Temple's bound for an excited level of Be₂He₂H₄¹⁵⁺ as a piece of the diamond lattice

Nuclei 1–8, of charges 1, 2, 1, 4, 4, 1, 2, 1, are fixed at (0,2,3), (1,1,2), (2,0,3), (2,2,1), (3,3,2), (3,5,0), (4,4,1) and (5,3,0), in units of 1.2/√3. An electron in ℝ³, at distances r₁, …, r₈ from them, has H = −½Δ − 1/r₁ − 2/r₂ − 1/r₃ − 4/r₄ − 4/r₅ − 1/r₆ − 2/r₇ − 1/r₈ in atomic units. We enclose the lowest level E that transforms like x−y under C₂h, about the centroid, from a trial function's mean ⟨H⟩ and variance σ².

Bounds are rounded outwards (lower ones down, upper ones up), and gaps come from the printed numbers. Each basis's ⟨H⟩ and Eckart's numerator are rounded up, and ρ and Eckart's denominator down.

The point group C₂h makes the sites within {1,3,6,8}, {2,7} and {4,5} equivalent. The distances, which the sums use unrounded, are
site | to 1 | to 2 | to 3 | to 4 | to 5 | to 6 | to 7 | to 8 | others' charge/distance, summed
1 | 0 | 1.2 | 1.96 | 1.96 | 2.30 | 3.6 | 3.39 | 4.10 | 7.07
2 | 1.2 | 0 | 1.2 | 1.2 | 1.96 | 3.39 | 3.02 | 3.39 | 8.29
4 | 1.96 | 1.2 | 1.96 | 0 | 1.2 | 2.30 | 1.96 | 2.30 | 7.91

All trial functions below have E's symmetry. If ρ is at most the next level of that symmetry, then ⟨(H−E)(H−ρ)⟩ ≥ 0, so E ≥ ⟨H⟩ − σ²/(ρ − ⟨H⟩) once ⟨H⟩ < ρ. Birman–Schwinger with N Sturmian shells on each of the 8 sites and a bounded tail certifies these floors under the first three such levels:
N | lowest | second | third | time
2 | −18.1 | −18.1 | −16.1 | 20 ms
4 | −10.9 | −8.82 | −7.88 | 20 ms
6 | −9.80 | −7.42 | −6.39 | 60 ms
8 | −9.65 | −7.10 | −6.10 | 0.2 s
12 | −9.612 | −7.021 | −6.031 | 2.8 s
So take ρ = −7.03.

Now give each site Gaussians with exponents 0.06×2.5ʲ, j = 0–32 for s, 0–16 for p, 0–7 for d and 2–5 for f, and keep their combinations of that symmetry; the interval integrals take 25 s. Temple uses the Ritz vector, and Lehmann's bound is Temple's maximized over the basis, which grows in j or in angular momentum, whichever gives the smaller σ². The split is the percentage of σ² within 0.05 of a site, from 0.05 to 0.5, and beyond 0.5 (uncertified).
basis | size | ⟨H⟩ | σ² ≤ | split | Temple | Lehmann | its gap/(−E)
s, j≤4 | 5 | −6.690 | 2.69 | 12/24/64 | none | none | –
sp, j≤4 | 30 | −9.423 | 1.84 | 1/51/48 | −10.20 | −10.01 | 6.1%
sp, j≤7 | 48 | −9.459 | 0.878 | 2/15/83 | −9.83 | −9.76 | 3.1%
spd, j≤7 | 120 | −9.5995 | 0.131 | 15/28/57 | −9.651 | −9.644 | 0.46%
spdf, j≤7 | 172 | −9.6054 | 0.0488 | 39/50/11 | −9.625 | −9.624 | 0.19%
spdf, j≤11 | 196 | −9.60554 | 0.00725 | 12/14/74 | −9.6084 | −9.6081 | 0.027%
spdf, j≤16 | 226 | −9.60554 | 0.00655 | 2/16/82 | −9.6081 | −9.6078 | 0.024%
spdf, j≤21 | 231 | −9.60554 | 0.00650 | 2/16/82 | −9.6081 | −9.6078 | 0.024%
spdf, j≤26 | 236 | −9.60554 | 0.00649 | 2/16/82 | −9.6081 | −9.6078 | 0.024%
spdf, j≤32 | 242 | −9.60554 | 0.00649 | 2/16/82 | −9.6081 | −9.6078 | 0.024%
In the last row Temple's bound is 0.00649/2.58 ≈ 0.0025 under ⟨H⟩, and beats the Sturmian floor −9.612.

Raising the top exponent from 37 to 1431 divides σ² by 6.7 and lifts Temple's bound by 0.017, while the unrounded ⟨H⟩ moves by 8×10⁻⁵.

Leaving out some of the 242 functions moves the two unrounded bounds as follows:
left out | ⟨H⟩ rises by | Lehmann falls by
j>11 | 3.4×10⁻⁸ | 0.00033
exponents up to 0.15 | 8.8×10⁻⁶ | 3.2×10⁻⁵
p | 0.21 | 0.25
d | 0.041 | 0.072
f | 0.0059 | 0.017
those on {1,3,6,8} | 0.00082 | 0.0016
those on {2,7} | 0.0010 | 0.0034
those on {4,5} | 0.28 | 0.10

The second level's floor from N = 2, −18.1, is under E itself and can't serve as ρ. With ρ = −8.82 from N = 4, Temple's last gap would be 0.0083 in place of 0.0025. Lehmann's method with two levels under ρ = −6.04 gives E ≥ −9.6072. Its floor for the second level of this symmetry, with the second Ritz value, puts that level in [−7.0130, −7.0100], which is [2.5925, 2.5972] above E. By Eckart's inequality, at most (⟨H⟩ − E)/(ρ − E) ≤ 0.0017/2.57 ≤ 0.00067 of the last Ritz vector's squared norm lies outside the true state. Altogether −9.6072 ≤ E ≤ −9.60554.